The one-dimensional soft-Coulomb model of Li₂²⁺

Four electrons on a continuous line repel by w(r) = 1/√(r² + 2.25), in atomic units. Fixed nuclei of charges 3 and 3 at x = −2 and 2 attract each with v(x) = −3/√((x + 2)² + 2.25) − 3/√((x − 2)² + 2.25). E is the lowest singlet, and E′ the lowest triplet. Nuclear repulsion is not included.

Bounds, including those on v, orbital energies and Onsager's cost, are rounded outwards (lower ones down, upper ones up). Gaps and the percentage recovered come from the printed numbers.

Cutting the line at ±12 with Neumann conditions can only lower E, and v ≥ −0.510 outside. With one, two, three or four electrons out there, their repulsion dropped and the rest bounded as below, the energy is at least −6.108 − 0.510 = −6.618, −4.540 − 2 × 0.510 = −5.560, −2.473 − 3 × 0.510 = −4.003 or −4 × 0.510 = −2.040. So a lower bound for |x| < 12 holds on the whole line, up to −6.618.

At the nuclei, v(2) = −3/√18.25 − 2 = −2.702. Inside the cuts, orbitals 1 to 5 have energies of at least −2.473, −2.289, −1.846, −1.492, −1.191. Dropping w gives E ≥ −2 × 2.473 − 2 × 2.289 = −9.524.

Onsager: w is positive definite, so the four electrons with countercharges 1.8 and 1.8 at −2 and 2 have energy ≥ 0, self-terms included. In place of their repulsion, v becomes −1.2/√((x + 2)² + 2.25) − 1.2/√((x − 2)² + 2.25), at a cost of ½(4 + 1.8² + 1.8²)w(0) + 3.24w(4) ≤ 4.252. The new levels inside the cuts give E ≥ −2 × 0.957 − 2 × 0.793 − 4.252 = −7.752, recovering 80% of w's effect (about 2.21).

A preliminary trial state gives E ≤ −7.31. Bazley's inequality w ≥ P[P(w + c)⁻¹P]⁻¹P − c holds for any projection P and shift c > 0. If P keeps the orbital products with energy under the cutoff −7.31 + 6c, all others stay at or above −7.31, and a finite matrix gives the bound. Projected singly, the pairs in the orbitals (1,1,2,2), even or odd under exchange, would trade means for harmonic means:
pair | number | ⟨w⟩ | 1/⟨1/(w + 0.02)⟩ − 0.02
(1,1) even | 1 | 0.457 | 0.404
(1,2) odd | 3 | 0.418 − 0.114 ≈ 0.304 | 0.279
(1,2) even | 1 | 0.418 + 0.114 ≈ 0.532 | 0.499
(2,2) even | 1 | 0.409 | 0.333
First order is about −9.524 + 0.457 + 3 × 0.304 + 0.532 + 0.409 ≈ −7.214. The cutoff −7.19 keeps 62 singlets and gives −7.321. The best trial state's main configurations in the first eight orbitals have these uncertified weights.
orbitals | energy | in that matrix's lowest state | in the best trial state
(1,1,2,2) | −2 × 2.473 − 2 × 2.289 = −9.524 | 0.8662 | 0.8649
(1,2,2,3) | −2.473 − 2 × 2.289 − 1.846 = −8.897 | 0.0829 | 0.0819
(1,1,2,4) | −2 × 2.473 − 2.289 − 1.492 = −8.727 | 0.0446 | 0.0456
(1,1,3,3) | −2 × 2.473 − 2 × 1.846 = −8.638 | 0.0023 | 0.0025
(1,2,2,5) | −2.473 − 2 × 2.289 − 1.191 = −8.242 | 0.0021 | 0.0023
(1,2,3,4) | −2.473 − 2.289 − 1.846 − 1.492 = −8.100 | 0.0007 | 0.0007
(1,2,4,5) | −2.473 − 2.289 − 1.492 − 1.191 = −7.445 | 0.0002 | 0.0003
all others | – | 0.0010 | 0.0018

Rayleigh–Ritz with walls at ±12 gives upper bounds, and gaps are relative to w's effect, 2.21.
c | cutoff | Neumann states | lower | upper | gap | time
0.02 | −7.19 | 62 | −7.3201 | −7.3145 | 0.25% | 30 ms
0.15 | −6.41 | 178 | −7.3168 | −7.3151 | 0.077% | 80 ms
0.3 | −5.51 | 490 | −7.31582 | −7.31527 | 0.025% | 0.18 s
0.5 | −4.31 | 1393 | −7.31549 | −7.31532 | 0.0077% | 0.97 s
With fewer states, Neumann cuts at ±4 give −7.474 inside but only −7.952 outside, and walls there give −7.137. Neumann cuts at ±6 give −7.319 inside and −7.180 outside, and walls there give −7.312. Altogether −7.31549 ≤ E ≤ −7.31532.

The same method encloses the other state.
state | bound without w (inside the cuts) | main orbitals and weight | lower | upper | minus E
lowest triplet | −9.081 | (1,1,2,3), 83% | −6.93838 | −6.93778 | [0.37694, 0.37771]

Moving the two nuclei gives:
distance | nuclear repulsion | that plus E | E′ − E
3 | 9w(3) = 2.6833 | [−5.09034, −5.08973] | [0.36264, 0.36394]
3.5 | 9w(3.5) = 2.3635 | [−5.16677, −5.16621] | [0.36802, 0.36998]
4 | 9w(4) = 2.106741 | [−5.20875, −5.20857] | [0.37694, 0.37771]
4.5 | 9w(4.5) = 1.8974 | [−5.23386, −5.23333] | [0.38499, 0.38672]
5.5 | 9w(5.5) = 1.5787 | [−5.26210, −5.26149] | [0.39840, 0.40040]
The total falls at each step outwards.